Delsarte–Yudin and Cohn–Woo three-point bounds for 28 particles on the sphere S⁵ with the Riesz repulsion 1/r⁵

N = 28 classical particles lie on the unit sphere in ℝ⁶, and r is the chord between two. The energy E sums 1/r⁵ over all 378 pairs, and E₀ is its minimum.

Bounds are rounded outwards (lower ones down, upper ones up). The percentages that pairs and triples leave or close come from the printed bounds.

With t = x·y = 1 − r²/2, a pair has f(t) = 1/(2 − 2t)^(5/2). The zonal polynomials of S⁵ are P₁ = t, P₂ = (6t² − 1)/5, P₃ = (8t³ − 3t)/5, P₄ = (80t⁴ − 48t² + 3)/35, P₅ = (24t⁵ − 20t³ + 3t)/7, … By the addition theorem, each structure factor S_k = 1 + (1/14) Σ_pairs P_k(t) is a sum of squares. For h = Σ c_k P_k,
E = 392 c₀ − 14 h(1) + Σ_pairs (f − h) + 14 Σ_(k≥1) c_k S_k,
so E₀ ≥ 392 c₀ − 14 h(1) if h ≤ f and c₁, c₂, … ≥ 0.

Where should h touch f? The uniform moments are ⟨t^j⟩ = 0, 1/6, 0, 1/16, 0, … If S₁ to S_m vanished, a particle's 27 partners would have Σ t^j = 28⟨t^j⟩ − 1 = −1, 11/3, −1, 3/4, −1, … up to j = m. Rule m, the Gauss or Radau quadrature for these sums, puts w partners at each root t of a polynomial. As f's derivatives are nonnegative, its Hermite interpolant there is an h ≤ f. Each has c_k ≥ 0, and proves E₀ ≥ 14 Σ w f. The last column is the rule's own 1 + Σ w P_(m+1)(t), which no real configuration can make negative. All entries are calculated from the unrounded t and w.
m | polynomial | t (w) | f(t) | lower bound | S_(m+1)
1 | 27t + 1 | −1/27 (27) | 0.1614 | 61.0 | −4.4
2 | (t + 1)(39t − 4) | −1 (3.42), 4/39 (23.58) | 0.03125, 0.2317 | 77.9 | −3.8
3 | 63t² + 15t − 8 | −0.495 (10.55), 0.257 (16.45) | 0.06471, 0.3711 | 95.00 | −0.11
4 | (t + 1)(32t² + 7t − 4) | −1 (0.11), −0.479 (10.67), 0.261 (16.22) | 0.03125, 0.06640, 0.3762 | 95.37 | 2.2
At m = 5, 8t³ + 120t² + 27t − 15 has a root outside (−1, 1). Rule 4 has S₆ = 2.0, S₇ = −0.080, S₈ = 0.75, S₉ = 1.3, S₁₀ = 1.2. Imposing S_k ≥ 0 up to k = 18 gives 95.39.

For an explicit h of degree 4, round the nodes to −1, −0.5, −0.5, 0.25, 0.25 (doubled where h is tangent). Calculated unrounded and shown to 4 decimals, f's divided differences are
order 0: 0.0313, 0.0642, 0.0642, 0.3629, 0.3629
order 1: 0.0658, 0.1069, 0.3983, 1.2096
order 2: 0.0822, 0.3885, 1.0817
order 3: 0.245, 0.9243
order 4: 0.5434
h = 0.0313 + 0.0658(t + 1) + 0.0822(t + 1)(t + 0.5) + 0.245(t + 1)(t + 0.5)² + 0.5434(t + 1)(t + 0.5)²(t − 0.25)
= 0.1655 + 0.4615t + 0.9799t² + 1.196t³ + 0.5434t⁴
= 0.3627 + 0.91 P₁ + 1.0882 P₂ + 0.7475 P₃ + 0.2377 P₄.
Here f − h = (t + 1)(t + 0.5)²(t − 0.25)² f⁽⁵⁾(ξ)/120 ≥ 0, h(1) = 3.346 and E₀ ≥ 95.3.

Could real particles follow rule 4? Call its shells A, B, C. The polynomials ℓ_a = Σ ℓ_ak P_k that are 1 on shell a and 0 on the others are 0.0635 + 0.3333 P₁ + 1.2698 P₂, 0.2441 − 1.9188 P₁ − 2.1629 P₂, 0.6924 + 1.5855 P₁ + 0.893 P₂. Sums of their products would be uniform averages, so a pair in shell c, at t, would carry 28 Σ ℓ_ak ℓ_bk P_k(t)/n_k − ℓ_a(1)δ_bc − ℓ_b(1)δ_ac triangles with the other sides a and b, where n_k = 1, 6, 20 counts harmonics. The table uses the unrounded t and ℓ, and takes each triangle on one of its sides.
ab on c | Gram determinant | count
AA on A | −4 | −1.481
AB on A | −2.189 | 3.411
AC on A | −0.547 | −2.819
BB on A | −0.92 | −8.964
BC on A | −0.048 | 16.225
CC on A | −0.272 | 2.811
BB on B | 0.09 | 1.602
BC on B | 0.592 | 8.163
CC on B | 0.569 | 7.885
CC on C | 0.832 | 10.009
The count is negative for AA on A, AC on A and BB on A. The count is positive, although a negative determinant forbids the triangle, for AB on A, BC on A and CC on A.

For three distinct particles x, y, z let u = x·y, v = x·z, p = y·z − uv and q = (1 − u²)(1 − v²). The zonal polynomials of the azimuths about x become Q₀ = 1, Q₁ = p, Q₂ = (5p² − q)/4, Q₃ = (7p³ − 3pq)/4, Q₄ = (21p⁴ − 14p²q + q²)/8, Q₅ = (33p⁵ − 30p³q + 5pq²)/8, … Averaged over triples, M_k[i, j] = 26⟨u^i v^j Q_k⟩ + ⟨u^(i+j) (1 − u²)^k⟩ is positive semidefinite, by the same addition theorem, and the Gram determinant requires q ≥ p². A semidefinite program adds this up to total degree D, and interval arithmetic verifies its bound.
D | moments | nearest shells t (w) with w > 0.06, uncertified | lower bound | seconds
8 | 40 | −0.73 (0.7), −0.46 (10.2), 0.26 (15.6), 0.33 (0.5) | 95.51 | 0.2
10 | 66 | −0.74 (0.4), −0.49 (9.4), −0.25 (1.2), 0.26 (15.9) | 95.629 | 0.9
12 | 101 | −0.71 (0.4), −0.52 (6.9), −0.39 (3.4), 0.05 (0.8), 0.27 (15.4) | 95.695 | 0.96
14 | 146 | …, −0.56 (4), −0.44 (6.3), −0.18 (0.6), 0.22 (5.8), 0.28 (10.2) | 95.725 | 11
16 | 203 | …, −0.48 (7.3), −0.31 (1.7), −0.01 (0.2), 0.24 (11), 0.3 (5) | 95.738 | 25

The best of 1000 numerical descents has, numerically, 4 kinds of site (16 + 10 + 1 + 1). Its pairs lie at t = −1 (×1), −0.672 (×5), −0.501 (×80), −0.490 (×40), −0.405 (×10), −0.262 (×16), 0.164 (×40), 0.255 (×80), 0.262 (×16), 0.288 (×80), 0.405 (×10), where f = 0.03125, 0.04893, 0.06407, 0.06522, 0.07552, 0.09879, 0.2768, 0.3689, 0.3779, 0.4138, 0.6480 (at the unrounded t). Its verified energy gives 95.738 ≤ E₀ ≤ 96.563. Pairs alone leave 1.2% of the upper bound. Triples close 10.2% of that at D = 8, 20.4% at D = 10, 26.0% at D = 12, 28.6% at D = 14 and 29.7% at D = 16, leaving 0.85%.

At D = 10 the gain over pairs (uncertified) falls to 76% without M₀, 18% without M₁, 46% without M₂ and 30% without M₃. It stays above 95% without any one of q ≥ p², M₄ and M₅. At D = 16, S₁ to S₈ are 0, 0, 0.00017, 0.012, 2.3, 1.7, 0.18, 0.67 in the relaxed optimum (where 0 means under 10⁻⁴) and 0.00071, 0.00028, 0.017, 0.076, 2.2, 1.8, 0.11, 0.79 in the trial. On the trial, the certificate's slack comes from penalized triangles (37%), M₃ (21%), M₀ (18%), M₁ (12%), M₄ (10%) and smaller terms (2%). No pair's slack can exceed the gap, so interval bounds on it show that a ground state has every r ≥ 0.6.